A lower bound worked in full for carbon trioxide (CO₃), (4e, 4o)

The model geometry is planar C2v, with these bond lengths in Å: C–O1 1.16; C–O2, C–O3 1.31; O2–O3 1.47. H is the Coulomb Hamiltonian of 4 electrons in the 4 natural orbitals of a ¹A₁ CASSCF/cc-pVDZ solution, with 13 inner orbitals (7 a₁, 1 a₂, 1 b₁, 4 b₂) kept full.

Orbitals (C2v labels; main atomic weights):
1 (a₁): σ(C–O1); O1 2p 64%, C 2p 19%
2 (b₁): π(C–O1); O1 2p 70%, C 2p 27%
3 (b₁): π*(C–O1); C 2p 57%, O1 2p 27%
4 (a₁): σ*(C–O1); C 2s 35%, O1 2p 22%, C 2p 16%, non-valence 12%

With E_pq = Σ_σ a†_pσ a_qσ, and leaving out the constant energy of the nuclei and inner orbitals, H = Σ h_pq E_pq + ½ Σ (pq|rs)(E_pq E_rs − δ_qr E_ps). The integrals below, rounded to whole millihartrees (mEh), define this finite model, whose lower bounds say nothing about the continuum. Those not related to them by permutation symmetry are zero.
h₁₁ = −3086, h₂₂ = −2472, h₃₃ = −1859, h₄₄ = −1694, h₁₄ = 270, h₂₃ = −329
(11|11) = 828, (22|22) = 629, (33|33) = 628, (44|44) = 834, (11|22) = 645, (11|33) = 631, (11|44) = 803, (22|33) = 599, (22|44) = 651, (33|44) = 666
(12|12) = 53, (13|13) = 29, (14|14) = 195, (23|23) = 181, (24|24) = 38, (34|34) = 65
(11|14) = −86, (11|23) = 89, (12|13) = −10, (12|24) = −1, (12|34) = −51, (13|24) = −29, (13|34) = 18, (14|22) = −94, (14|23) = −152, (14|33) = −46, (14|44) = −95, (22|23) = 130, (23|33) = 76, (23|44) = 92, (24|34) = −6

Enclose its lowest singlet energy E by a trial state and a certificate short enough to check.

Energy bounds are rounded outwards (lower ones down, upper ones up), and floors on eigenvalues and the certificate's constant are rounded down. Gaps come from the printed energies.

The determinant Φ with occupations |2200⟩ has E₀ = 2h₁₁ + 2h₂₂ + (11|11) + (22|22) + 4(11|22) − 2(12|12) = −7185. These orthogonal functions have its spin:
E₃₂E₄₁Φ, with squared norm 4 and coupling to Φ −2(13|24) + 4(14|23) = −550
E₃₂²Φ/2, with coupling to Φ (23|23) = 181, lies −2h₂₂ + 2h₃₃ − (22|22) + (33|33) − 4(11|22) + 4(11|33) + 2(12|12) − 2(13|13) = 1217 above it
E₄₁²Φ/2, with coupling to Φ (14|14) = 195
On Φ and these, H − E₀ has the lower triangle [0; −550, 9410; 181, −506, 1217; 195, −506, 0, 2844]. The coefficients 1, 0.05, −0.12, −0.06 give E ≤ −7185 − 61.4438/1.028 ≤ −7244.77. Full CI, which is numerically exact, gives E ≤ −7248.951, so the correlation energy E₀ − E is 63.951 mEh.

On 4 electrons, H is a sum over pairs of K = (h + h′)/3 + v, where h and h′ act on the pair's two electrons and v is their repulsion. A singlet has on average 3 singlet and 3 triplet pairs. Each costs at least K's lowest eigenvalue for its spin (the D condition). The normalized pair 11 has 2×(−3086)/3 + 828 = −1229.3, and 12 has (−3086 − 2472)/3 + 645 ± 53. Here are K's blocks, as rounded lower triangles, each with a floor on its eigenvalues that was proved by exact elimination.
Singlet 11, 14, 22, 23, 33, 44: [−1229.3; 5.7, −595.3; 53.0, −1.4, −1019.0; −14.1, −80.0, 28.8, −663.7; 29.0, 25.5, 181.0, −47.6, −611.3; 195.0, −7.1, 38.0, −8.5, 65.0, −295.3] ≥ −1277.3
Singlet 12, 13, 24, 34: [−1154.7; −30.7, −988.3; −5.0, −203.0, −699.7; −181.0, 62.0, −23.7, −453.3] ≥ −1201.9
Triplet 12, 13, 24, 34: [−1260.7; −10.7, −1046.3; 3.0, 101.0, −775.7; 123.0, −26.0, −11.7, −583.3] ≥ −1282.7
Triplet 14, 23: [−985.3; −22.0, −1025.7] ≥ −1035.4
So E ≥ −3×1277.3 − 3×1282.7 = −7680.0, a gap of 674% of the correlation energy.

Holes give the Q condition. The full shell has the Fock elements F₁₁ = −3086 + 828 + 2×645 − 53 + 2×631 − 29 + 2×803 − 195 = 1623, F₂₂ = −2472 + 629 + 2×645 − 53 + 2×599 − 181 + 2×651 − 38 = 1675, F₃₃ = −1859 + 628 + 2×631 − 29 + 2×599 − 181 + 2×666 − 65 = 2286, F₄₄ = −1694 + 834 + 2×803 − 195 + 2×651 − 38 + 2×666 − 65 = 3082, F₁₄ = −208 and F₂₃ = 255, and the energy tr(h + F) = −445. Its 4 holes have −F for h and the same repulsion, and form 3 singlet and 3 triplet pairs.
Singlet 11, 14, 22, 23, 33, 44: [−254.0; −23.6, −570.3; 53.0, −1.4, −487.7; −14.1, −80.0, 63.6, −540.3; 29.0, 25.5, 181.0, −12.7, −896.0; 195.0, −36.3, 38.0, −8.5, 65.0, −1220.7] ≥ −1269.6
Singlet 12, 13, 24, 34: [−401.3; −6.0, −643.0; −25.7, −203.0, −896.7; −181.0, 41.3, 1.0, −1058.3] ≥ −1109.2
Triplet 12, 13, 24, 34: [−507.3; 14.0, −701.0; 23.7, 101.0, −972.7; 123.0, −5.3, 13.0, −1188.3] ≥ −1210.5
Triplet 14, 23: [−960.3; −22.0, −902.3] ≥ −967.8
So E ≥ −445 − 3×1269.6 − 3×1210.5 = −7885.3, a gap of 995%.

Subtracting squares first does better. Let γ_pq = ⟨E_pq⟩ and Γ_pq,rs = Σ_στ ⟨a†_pσ a†_qτ a_sτ a_rσ⟩ = Γ_qp,sr = Γ_rs,pq in a real state, so that ⟨H⟩ = Σ h_pq γ_pq + ½ Σ (pr|qs) Γ_pq,rs. ‖B‖² is ⟨B†B⟩ summed over any spin components, P†_pq = a†_p↑a†_q↓ + a†_q↑a†_p↓ (one term if p = q), T†_pq creates a normalized triplet pair, and σ_pq = a†_p σ a_q with Pauli's matrices.
s₁ = ‖T†₁₄‖² = 3 − 1.5γ₁₁ − 1.5γ₄₄ + 0.5Γ₁₄,₁₄ − 0.5Γ₁₄,₄₁
s₂ = ‖P†₁₁ + 0.58P†₂₂ + 0.09P†₃₃ + 0.09P†₄₄‖² = 1.3526 − γ₁₁ − 0.3364γ₂₂ − 0.0081γ₃₃ − 0.0081γ₄₄ + 0.5Γ₁₁,₁₁ + 0.1682Γ₂₂,₂₂ + 0.00405Γ₃₃,₃₃ + 0.00405Γ₄₄,₄₄ + 0.58Γ₁₁,₂₂ + 0.09Γ₁₁,₃₃ + 0.09Γ₁₁,₄₄ + 0.0522Γ₂₂,₃₃ + 0.0522Γ₂₂,₄₄ + 0.0081Γ₃₃,₄₄
s₃ = ‖E₂₃ − 0.62E₁₄ + 0.19E₃₂ − 0.14E₄₁‖² = 0.0196γ₁₁ + 0.0361γ₂₂ + γ₃₃ + 0.3844γ₄₄ + 0.404Γ₁₄,₄₁ + 1.0361Γ₂₃,₃₂ + 0.1736Γ₁₁,₄₄ − 0.5156Γ₁₂,₄₃ − 1.2932Γ₁₃,₄₂ + 0.38Γ₂₂,₃₃
s₄ = ‖E₁₂ − 0.66E₄₃ + 0.28E₃₄ − 0.24E₂₁‖² = 0.0576γ₁₁ + γ₂₂ + 0.4356γ₃₃ + 0.0784γ₄₄ + 1.0576Γ₁₂,₂₁ + 0.514Γ₃₄,₄₃ − 0.48Γ₁₁,₂₂ − 1.4544Γ₁₃,₂₄ + 0.8768Γ₁₄,₂₃ − 0.3696Γ₃₃,₄₄
s₅ = ‖P†₂₂ + 0.47P†₂₃ + 0.1P†₃₃‖² = 1.4518 − 1.2209γ₂₂ − 0.2309γ₃₃ − 1.034γ₂₃ + 0.5Γ₂₂,₂₂ + 0.2209Γ₂₃,₂₃ + 0.2209Γ₂₃,₃₂ + 0.005Γ₃₃,₃₃ + 0.94Γ₂₂,₂₃ + 0.1Γ₂₂,₃₃ + 0.094Γ₂₃,₃₃
s₆ = ‖E₁₄ − 0.1E₃₂ + 0.06E₄₁ + 0.04E₃₃‖² = 0.0036γ₁₁ + 0.01γ₂₂ + 0.0016γ₃₃ + γ₄₄ − 0.008γ₂₃ + 1.0036Γ₁₄,₄₁ + 0.01Γ₂₃,₃₂ + 0.0016Γ₃₃,₃₃ + 0.12Γ₁₁,₄₄ − 0.2Γ₁₂,₄₃ − 0.012Γ₁₃,₄₂ + 0.0848Γ₁₃,₄₃ − 0.008Γ₂₃,₃₃
s₇ = ‖σ₁₄ − 0.43σ₂₃ + 0.09σ₃₂ − 0.08σ₄₁‖² = 0.0192γ₁₁ + 0.0243γ₂₂ + 0.5547γ₃₃ + 3γ₄₄ − 2.0128Γ₁₄,₁₄ − 1.0064Γ₁₄,₄₁ − 0.386Γ₂₃,₂₃ − 0.193Γ₂₃,₃₂ + 0.48Γ₁₁,₄₄ − 0.4976Γ₁₂,₃₄ − 0.2488Γ₁₂,₄₃ + 1.7488Γ₁₃,₂₄ + 0.8744Γ₁₃,₄₂ + 0.2322Γ₂₂,₃₃
s₈ = ‖E₂₄ − E₁₃ + 0.02E₁₂‖² = 0.0004γ₂₂ + γ₃₃ + γ₄₄ − 0.04γ₂₃ + 0.0004Γ₁₂,₂₁ + Γ₁₃,₃₁ + Γ₂₄,₄₂ − 0.04Γ₁₂,₃₁ + 0.04Γ₁₄,₂₂ − 2Γ₁₄,₃₂
s₉ = ‖P†₁₁ − 0.76P†₂₃ + 0.49P†₁₄‖² = 2.6354 − 1.2401γ₁₁ − 0.5776γ₂₂ − 0.5776γ₃₃ − 0.2401γ₄₄ − 0.98γ₁₄ + 0.5Γ₁₁,₁₁ + 0.2401Γ₁₄,₁₄ + 0.2401Γ₁₄,₄₁ + 0.5776Γ₂₃,₂₃ + 0.5776Γ₂₃,₃₂ + 0.98Γ₁₁,₁₄ − 1.52Γ₁₁,₂₃ − 0.7448Γ₁₄,₂₃ − 0.7448Γ₁₄,₃₂
s₁₀ = ‖E₂₄ + 0.99E₁₃ − 0.77E₁₂‖² = 0.5929γ₂₂ + 0.9801γ₃₃ + γ₄₄ − 1.5246γ₂₃ + 0.5929Γ₁₂,₂₁ + 0.9801Γ₁₃,₃₁ + Γ₂₄,₄₂ − 1.5246Γ₁₂,₃₁ − 1.54Γ₁₄,₂₂ + 1.98Γ₁₄,₃₂

In ⟨H⟩ − 145.2s₁ − 208s₂ − 303s₃ − 146s₄ − 84.7s₅ − 526s₆ − 74s₇ − 126.1s₈ − 13s₉ − 6.3s₁₀, these coefficients change:
constant: −3×145.2 − 1.3526×208 − 1.4518×84.7 − 2.6354×13 ≥ −874.17
γ₁₁: −3086 + 1.5×145.2 + 208 − 0.0196×303 − 0.0576×146 − 0.0036×526 − 0.0192×74 + 1.2401×13 ≈ −2661.74
γ₂₂: −2472 + 0.3364×208 − 0.0361×303 − 146 + 1.2209×84.7 − 0.01×526 − 0.0243×74 − 0.0004×126.1 + 0.5776×13 − 0.5929×6.3 ≈ −2458.89
γ₃₃: −1859 + 0.0081×208 − 303 − 0.4356×146 + 0.2309×84.7 − 0.0016×526 − 0.5547×74 − 126.1 + 0.5776×13 − 0.9801×6.3 ≈ −2371.01
γ₄₄: −1694 + 1.5×145.2 + 0.0081×208 − 0.3844×303 − 0.0784×146 − 526 − 3×74 − 126.1 + 0.2401×13 − 6.3 ≈ −2479.71
γ₁₄: 540 + 0.98×13 = 552.74
γ₂₃: −658 + 1.034×84.7 + 0.008×526 + 0.04×126.1 + 1.5246×6.3 ≈ −551.56
Γ₁₁,₁₁: 414 − 0.5×208 − 0.5×13 = 303.5
Γ₁₂,₂₁: 53 − 1.0576×146 − 0.0004×126.1 − 0.5929×6.3 ≈ −105.2
Γ₁₃,₃₁: 29 − 126.1 − 0.9801×6.3 ≈ −103.27
Γ₁₄,₁₄: 803 − 0.5×145.2 + 2.0128×74 − 0.2401×13 ≈ 876.23
Γ₁₄,₄₁: 195 + 0.5×145.2 − 0.404×303 − 1.0036×526 + 1.0064×74 − 0.2401×13 ≈ −311.35
Γ₂₂,₂₂: 314.5 − 0.1682×208 − 0.5×84.7 ≈ 237.16
Γ₂₃,₂₃: 599 − 0.2209×84.7 + 0.386×74 − 0.5776×13 ≈ 601.34
Γ₂₃,₃₂: 181 − 1.0361×303 − 0.2209×84.7 − 0.01×526 + 0.193×74 − 0.5776×13 ≈ −150.14
Γ₂₄,₄₂: 38 − 126.1 − 6.3 = −94.4
Γ₃₃,₃₃: 314 − 0.00405×208 − 0.005×84.7 − 0.0016×526 ≈ 311.89
Γ₃₄,₄₃: 65 − 0.514×146 ≈ −10.04
Γ₄₄,₄₄: 417 − 0.00405×208 ≈ 416.16
Γ₁₁,₁₄: −172 − 0.98×13 = −184.74
Γ₁₁,₂₂: 53 − 0.58×208 + 0.48×146 = 2.44
Γ₁₁,₂₃: −20 + 1.52×13 = −0.24
Γ₁₁,₃₃: 29 − 0.09×208 = 10.28
Γ₁₁,₄₄: 195 − 0.09×208 − 0.1736×303 − 0.12×526 − 0.48×74 ≈ 25.04
Γ₁₂,₃₁: −20 + 0.04×126.1 + 1.5246×6.3 ≈ −5.35
Γ₁₂,₃₄: −58 + 0.4976×74 ≈ −21.18
Γ₁₂,₄₃: −304 + 0.5156×303 + 0.2×526 + 0.2488×74 ≈ −24.16
Γ₁₃,₂₄: −102 + 1.4544×146 − 1.7488×74 ≈ −19.07
Γ₁₃,₄₂: −304 + 1.2932×303 + 0.012×526 − 0.8744×74 ≈ 29.45
Γ₁₃,₄₃: −92 − 0.0848×526 ≈ −136.6
Γ₁₄,₂₂: −2 − 0.04×126.1 + 1.54×6.3 ≈ 2.66
Γ₁₄,₂₃: −102 − 0.8768×146 + 0.7448×13 ≈ −220.33
Γ₁₄,₃₂: −58 + 2×126.1 + 0.7448×13 − 1.98×6.3 ≈ 191.41
Γ₂₂,₂₃: 260 − 0.94×84.7 ≈ 180.38
Γ₂₂,₃₃: 181 − 0.0522×208 − 0.38×303 − 0.1×84.7 − 0.2322×74 ≈ 29.35
Γ₂₂,₄₄: 38 − 0.0522×208 ≈ 27.14
Γ₂₃,₃₃: 152 − 0.094×84.7 + 0.008×526 ≈ 148.25
Γ₃₃,₄₄: 65 − 0.0081×208 + 0.3696×146 ≈ 117.28
Sharing each, unrounded, among its equal moments gives new integrals, and a new K.
Singlet 11, 14, 22, 23, 33, 44: [−1167.49; −0.35, −1148.95; 2.44, 1.88, −1164.93; −0.17, −14.46, −2.46, −1158.76; 10.28, 25.46, 29.35, −25.18, −956.89; 25.04, −4.07, 27.14, −8.49, 117.28, −820.83] ≥ −1169.76
Singlet 12, 13, 24, 34: [−1167.07; −5.60, −1149.86; −2.88, 5.19, −1089.60; −22.67, 41.82, −5.93, −960.95] ≥ −1169.75
Triplet 12, 13, 24, 34: [−956.68; −0.25, −943.31; 0.88, −24.26, −900.80; 1.49, −5.82, 6.07, −940.86] ≥ −956.90
Triplet 14, 23: [−526.24; −205.87, −858.49] ≥ −956.91
So E ≥ −874.17 − 3×1169.76 − 3×956.91 = −7254.18, a gap of 8.2%, and with the short trial state −7254.18 ≤ E ≤ −7244.77.

What each square buys, with the weights optimized afresh each time:
square | E ≥ with those up to it | E ≥ with all but it
s₁ | −7503 | −7388.6
s₂ | −7434.1 | −7403.7
s₃ | −7365.9 | −7365.0
s₄ | −7324.2 | −7329.2
s₅ | −7299.0 | −7296.9
s₆ | −7282.1 | −7291.1
s₇ | −7273.2 | −7267.6
s₈ | −7265.1 | −7273.2
s₉ | −7259.3 | −7260.2
s₁₀ | −7253.4 | −7259.3

A semidefinite program over all squares of aa, a†a† and a†a (DQG) certifies −7250.095 (a gap of 1.8%, in 0.02 s). Adding T1 and T2′, the sums of two squares of cubic operators whose three-electron terms cancel, gives −7248.990 (a gap of 0.061%, in 0.06 s).